Is there a gap in a chain of 3 species with biased exchange?

Each site of an infinite chain has the states |0⟩, |1⟩, |2⟩, and H = Σhᵢ, where hᵢ acts on 2 consecutive sites as P₁ + P₂ + P₃ + P₄, with orthogonal projectors on
P₁: 2|01⟩ − 3|10⟩
P₂: |02⟩ − 2|20⟩
P₃: 2|12⟩ − |21⟩
P₄: |22⟩
Bound Δ, the infimum of the positive spectrum over all finite defects and domain walls between zero-energy states.

All bounds are rounded outwards (lower ones down, upper ones up). The factor after “at least” comes from the printed bounds, and is rounded down.

The moves conserve the counts N(1) and N(2). Up to period 3, the repeating patterns on which no term acts are 0 and 1.

Upper bounds. H maps a finite defect in such patterns only to other shapes and positions of it, and any positive level among these is at least Δ (z is the Bloch phase per step, tried at ±1). A search of hundreds of defects for low levels gave these examples:
- …000 2 000… only hops, in steps of 1. On it 5H = 5 − 2z − 2z⁻¹. At z = 1 this is 1/5.
- …000 1 000… only hops, in steps of 1. On it 13H = 13 − 6z − 6z⁻¹. At z = 1 this is 1/13.

On 3 sites, h₁+h₂ splits the strings on which it acts into connected classes:
001 010 100 (and 1 more with this spectrum): [[4,−6,0], [−6,13,−6], [0,−6,9]]/13, eigenvalues 0, 7/13, 19/13
002 020 200 (and 1 more with this spectrum): [[1,−2,0], [−2,5,−2], [0,−2,4]]/5, eigenvalues 0, 3/5, 7/5
012 021 102 120 201 210: [[72,−26,−30,0,0,0], [−26,26,0,0,−26,0], [−30,0,58,−26,0,0], [0,0,−26,104,0,−26], [0,−26,0,0,72,−30], [0,0,0,−26,−30,58]]/65, characteristic polynomial x(x − 2)(325x² − 650x + 252)², eigenvalues 0, (65 − √949)/65 (×2), (65 + √949)/65 (×2), 2
022 202 220 (and 1 more with this spectrum): [[6,−2,0], [−2,5,−2], [0,−2,9]]/5, eigenvalues 3/5, 7/5, 2
222: 2

Lower bounds. Let εₘ be the least nonzero level of m consecutive terms with open ends. Terms more than 1 apart commute, so their products are ≥ 0, and ‖h‖ ≤ 1. Squaring the block and adding its translates, as Knabe did, then gives Δ ≥ (mεₘ − 1)/(m − 1). Gosset and Mozgunov's weights j(m + 1 − j) on the terms give (28/27)(ε₆ − 3/28) at m = 6. A semidefinite program also finds a γ for which H² − γH splits into positive m-term pieces and positive distant products, so Δ ≥ γ.
m | largest matrix | εₘ ≥ | in the class of | Knabe | Gosset–Mozgunov | unknowns in the program | γ | seconds
2 | 6 | 0.5260 | 012 | 0.052 | 0.052 | 4 | 0.0769230 | 0.04
3 | 12 | 0.3367 | 0012 | 0.00505 | 0.0509 | – | not run | 0.02
4 | 30 | 0.2454 | 00012 | none | 0.0540 | – | not run | 0.03
5 | 90 | 0.1949 | 000012 | none | 0.0569 | – | not run | 0.06
6 | 210 | 0.1642 | 0000012 | none | 0.0591 | – | not run | 0.2

A short certificate, checked exactly, is M = {h₁,h₂} + ΣᵢΣ_P aᵢ(P) Pᵢ ≥ 0, where h = ΣP:
projector | a₁, a₂ | 1 − Σa
P₁ | 6/13, 6/13 | 1/13
P₂ | 2/3, 10/39 | 1/13
P₃ | 1/3, 23/39 | 1/13
P₄ | 1/2, 11/26 | 1/13
The anticommutators have total weight 1 at distance 1, as in H², and farther terms commute and have products ≥ 0. So the translates of M add up to at most H² − (1/13)H, and Δ ≥ 1/13. On each class of connected states on which a term acts, M is
001 010 100 (and 1 more with this spectrum): [[24,−60,36], [−60,150,−90], [36,−90,54]]/169, eigenvalues 0 (×2), 228/169
002 020 200: [[50,−178,156], [−178,642,−572], [156,−572,520]]/975, characteristic polynomial x(24375x² − 30300x + 224), eigenvalues 0, 0.00744, 1.24
012 021 102 120 201 210: eigenvalues 0, 0.0110, 0.0217, 1.43, 1.47, …
022 202 220: [[1865,−1456,312], [−1456,1764,−1604], [312,−1604,4495]]/1950, eigenvalues 0.0649, 1.29, 2.81
112 121 211: [[460,−542,156], [−542,687,−208], [156,−208,65]]/975, characteristic polynomial x(24375x² − 30300x + 749), eigenvalues 0, 0.0252, 1.22
122 212 221: [[4465,−1664,312], [−1664,1674,−1396], [312,−1396,1985]]/1950, eigenvalues 0.0719, 1.28, 2.81
222: 38/13

The certificate meets the last defect's level, so Δ = 1/13 exactly. The level ε₆ exceeds Δ by a factor of at least 2.1.